11 repelling beads joined by 10 springs into a tree

Classical beads a to k move in three dimensions. Each of the springs ab, bc, bj, bk, cd, cf, ch, ci, de, fg has the energy r²/2, and each of the 55 pairs of beads adds 1/r², r being their distance. Springs can cross. Enclose the lowest energy E₀.

Bounds are rounded outwards (lower ones down, upper ones up), the best c down, and energies in other dimensions up. Unless stated otherwise, gaps come from the printed bounds, and shares of the gap are rounded so that they add up.

For any w > 0, 1/r² ≥ m(w) − wr²/2 with m = √(2w), and equality at w = 2/r⁴. Giving each pair a weight w leaves Σ m(w) plus a quadratic form in the positions, with the matrix Ω = L − L(w), where L is the springs' graph Laplacian and L(w) that of the weights. So Ω ⪰ 0 proves E₀ ≥ Σ m(w).

Equal weights. The degrees are 1, 4, 5, 2, 1, 2, 1, 1, 1, 1, 1, and det(λ − L) = λ(λ − 1)³(λ² − 3λ + 1)(λ⁵ − 14λ⁴ + 65λ³ − 115λ² + 68λ − 11). Its lowest nonzero root, 0.2607, must cover the eigenvalue 11w of L(w), so w = 0.0237 and E₀ ≥ 11.97.

Paths. There are 10, 18, 20, 7 pairs at graph distances D = 1, 2, 3, 4. Try w = c/D⁴. By Cauchy–Schwarz a pair's r² is at most D times the sum of r² along a shortest path, so it loads each spring there by c/D³, shared equally among such paths. The loads, divided by c, are
bc: 1 + 7/8 + 14/27 + 6/64 = 2.4873
cd cf: 1 + 5/8 + 8/27 + 4/64 = 1.9838
ch ci: 1 + 4/8 + 5/27 = 1.6852
ab bj bk: 1 + 3/8 + 4/27 + 2/64 = 1.5544
de fg: 1 + 1/8 + 4/27 + 4/64 = 1.3356
Loads up to 1 keep Ω ⪰ 0, so c ≈ 0.4020. The unrounded c gives m ≈ 0.8967, 0.2242, 0.0996, 0.0560 and E₀ ≥ 15.38. Testing Ω directly allows c = 0.5563, for 18.10.

Free weights. E is convex in the Gram matrix of the beads, so its minimum in 10 dimensions is easy to find, and its unrounded distances give the best w, here rounded down.
pairs | D | r | w | m | r in 3D
ab bj bk | 1 | 1.373 | 0.563 | 1.0611 | 1.37
bc | 1 | 1.722 | 0.227 | 0.6738 | 1.75
cd cf | 1 | 1.516 | 0.378 | 0.8695 | 1.53–1.54
ch ci | 1 | 1.404 | 0.515 | 1.0149 | 1.39
de fg | 1 | 1.283 | 0.737 | 1.2141 | 1.28
ac cj ck | 2 | 2.681 | 0.0386 | 0.2778 | 2.71–2.74
aj ak jk | 2 | 2.066 | 0.109 | 0.4669 | 2.01–2.04
bd bf | 2 | 2.718 | 0.0366 | 0.2706 | 2.88–2.92
bh bi | 2 | 2.495 | 0.0516 | 0.3212 | 2.35
ce cg | 2 | 2.799 | 0.0325 | 0.2550 | 2.82
df | 2 | 2.381 | 0.0621 | 0.3524 | 2.56
dh di fh fi | 2 | 2.231 | 0.0806 | 0.4015 | 2.00–2.03
hi | 2 | 2.145 | 0.0944 | 0.4345 | 2.77
ad af dj dk fj fk | 3 | 3.530 | 0.0128 | 0.1600 | 3.32–4.10
ah ai hj hk ij ik | 3 | 3.309 | 0.0166 | 0.1822 | 2.72–3.60
be bg | 3 | 3.857 | 0.00903 | 0.1344 | 4.05–4.10
dg ef | 3 | 3.479 | 0.0136 | 0.1649 | 3.68
eh ei gh gi | 3 | 3.319 | 0.0164 | 0.1811 | 3.06–3.09
ae ag ej ek gj gk | 4 | 4.553 | 0.00465 | 0.0964 | 4.23–5.33
eg | 4 | 4.392 | 0.00537 | 0.1036 | 4.65
Ω has the diagonal 0.112, 1.89, 2.806, 0.573, 0.156, 0.573, 0.156, 0.095, 0.095, 0.112, 0.112, and exact elimination finds only the positive pivots 0.112, 0.189, 0.741, 0.375, 0.002, 0.08, 0.0006, 0.0007, 0.0006, 0.002. So E₀ ≥ 20.43. Weights of 14 digits (<0.01 s) give 20.45, and with the best of 150 descents in 3D,
20.45 ≤ E₀ ≤ 20.64.

Relative to the upper bound, the gap is 42% with equal weights, 25% with paths, 12% with the best c and 0.92% with free weights. The relaxed optimum spans 6 dimensions (numerically), with Σx² = 23.2, 12.5, 4.11, 2.30, 2.13, 2.13 along its principal axes. The trial has Σx² = 26.5, 16.2, 5.86. Of the gap, from unrounded values, 0.2% is the quadratic form Ω, and the tangents lose 99.8%, led by the rows of hi (31.8%), ah (18.9%) and dh (18.1%). The best energies found in 1D (34.49) and in 2D (21.50) obey the same bound.